Sharing out the kinetic energy in H₁₀⁹⁺ as a twisted pentagonal prism

Nuclei 1–5 (charge 1) are at height z = 0.6, 0.85 from the z axis, at azimuths 9°, 81°, …, 297°; nuclei 6–10 (charge 1) are at height z = −0.6, 0.85 from the z axis, at azimuths −9°, 63°, …, 279°. They are held fixed. An electron in ℝ³, at distances r₁, …, r₁₀ from them, has H = −½Δ − 1/r₁ − … − 1/r₁₀ in atomic units. How well do fragments of fewer than 10 nuclei bound its ground energy E from below?

Bounds are rounded outwards (lower ones down, upper ones up). Gaps, and the percentages of them closed, come from the printed bounds.

The point group D₅ makes all 10 sites equivalent. The distances are
site | to 1–10
1 | 0.999 (×2), 1.23, 1.43, 1.62 (×2), 1.70, 1.93, 2.06

If H is an average of Hamiltonians with charges on fewer sites, E is at least the average of their ground energies, since H's ground state is a trial state for each of these fragments. If each fragment's weight is shared among its images under D₅, it's enough to match the total charge 10 on {1–10}. Single atoms do best with charge 10 each, which gives E ≥ −50. For more sites, a search with linear programs picks weights, and charges in steps of 0.5. Beyond pairs it skips some sets of sites, favouring the most spread out. Pairs are certified in spheroidal coordinates, larger fragments by Birman–Schwinger.

With nearest-neighbour pairs:
−½Δ − 5/r₁ − 5/r₂ (sites 0.999 apart) ≥ −18.12, weight 1
Its images average to H, so E ≥ −18.12.

With all pairs:
−½Δ − 5/r₁ − 5/r₉ (sites 2.06 apart) ≥ −14.94, weight 1
Its images average to H, so E ≥ −14.94.

With triples:
−½Δ − 3/r₁ − 3/r₃ − 3/r₁₀ (sites 1.62, 1.70, 1.93 apart) ≥ −8.46, weight 1/3
−½Δ − 3.5/r₁ − 3.5/r₃ − 3.5/r₁₀ ≥ −10.63, weight 2/3
The charges add up: (1/3)(9) + (2/3)(10.5) = 10 on {1–10}. So E ≥ −(1/3)(8.46) − (2/3)(10.63) ≥ −9.91.

With quadruples:
−½Δ − 2/r₁ − 2.5/r₃ − 2/r₇ − 2.5/r₁₀ (sites 1.62, 1.43, 1.70, 1.70, 1.93, 1.62 apart) ≥ −7.50, weight 1/2
−½Δ − 2.5/r₁ − 3/r₃ − 2.5/r₇ − 3/r₁₀ ≥ −9.68, weight 1/2
The charges add up: (1/2)(9) + (1/2)(11) = 10 on {1–10}. So E ≥ −(1/2)(7.50) − (1/2)(9.68) ≥ −8.59.

With quintuples:
−½Δ − 2/r₁ − 1.5/r₂ − 2/r₄ − 2/r₈ − 2/r₁₀ (sites 0.999 or more apart) ≥ −7.77, weight 2/3
−½Δ − 2/r₁ − 2/r₂ − 2/r₄ − 2.5/r₈ − 2.5/r₁₀ ≥ −9.27, weight 1/3
The charges add up: (2/3)(9.5) + (1/3)(11) = 10 on {1–10}. So E ≥ −(2/3)(7.77) − (1/3)(9.27) ≥ −8.27.

With sextuples:
−½Δ − 1.5/r₁ − 1.5/r₂ − 2/r₄ − 1.5/r₆ − 2/r₈ − 1.5/r₁₀ (sites 0.999 or more apart) ≥ −8.06, weight 1
Its images average to H, so E ≥ −8.06.

All 10 nuclei together, with 15 Sturmian shells each, give −7.8701 ≤ E ≤ −7.8679 in 3.8 s. Gaps are measured from −7.8679.
fragments | site sets tried | lower | gap/(−E) | previous gap closed | added time
atoms | 1 | −50 | 535% | – | –
nearest-neighbour pairs | 1 | −18.12 | 130% | 76% | 0.1 s
all pairs | 7 | −14.94 | 90% | 31% | 0.6 s
triples | 4 | −9.91 | 26% | 71% | 9.4 s
quadruples | 4 | −8.59 | 9.2% | 65% | 15 s
quintuples | 4 | −8.27 | 5.1% | 44% | 24 s
sextuples | 4 | −8.06 | 2.4% | 52% | 16 s

By weight, the chosen pairs are 2.06 apart, against 1.51 over all 45 pairs. Searching again without one pair and its equivalents takes −14.94 to −15.11 for {1,9}. The pair bound lets each fragment choose its own state, with these uncertified moments:
state | ⟨−½Δ⟩ | ⟨1/r⟩ at 1–10
{1,9}, charges 5, 5 | 12.4 | 2.74
all 10 | 1.3 | 0.915
On average they pay 12.4 of kinetic energy for 27.3 of attraction, where the real state pays 1.3 for 9.2.

The nuclei repel by at least 31.71, so the −18.12 from nearest-neighbour pairs, unlike the atoms' bound, puts this geometry above −0.5, the energy of hydrogen and 9 distant bare nuclei.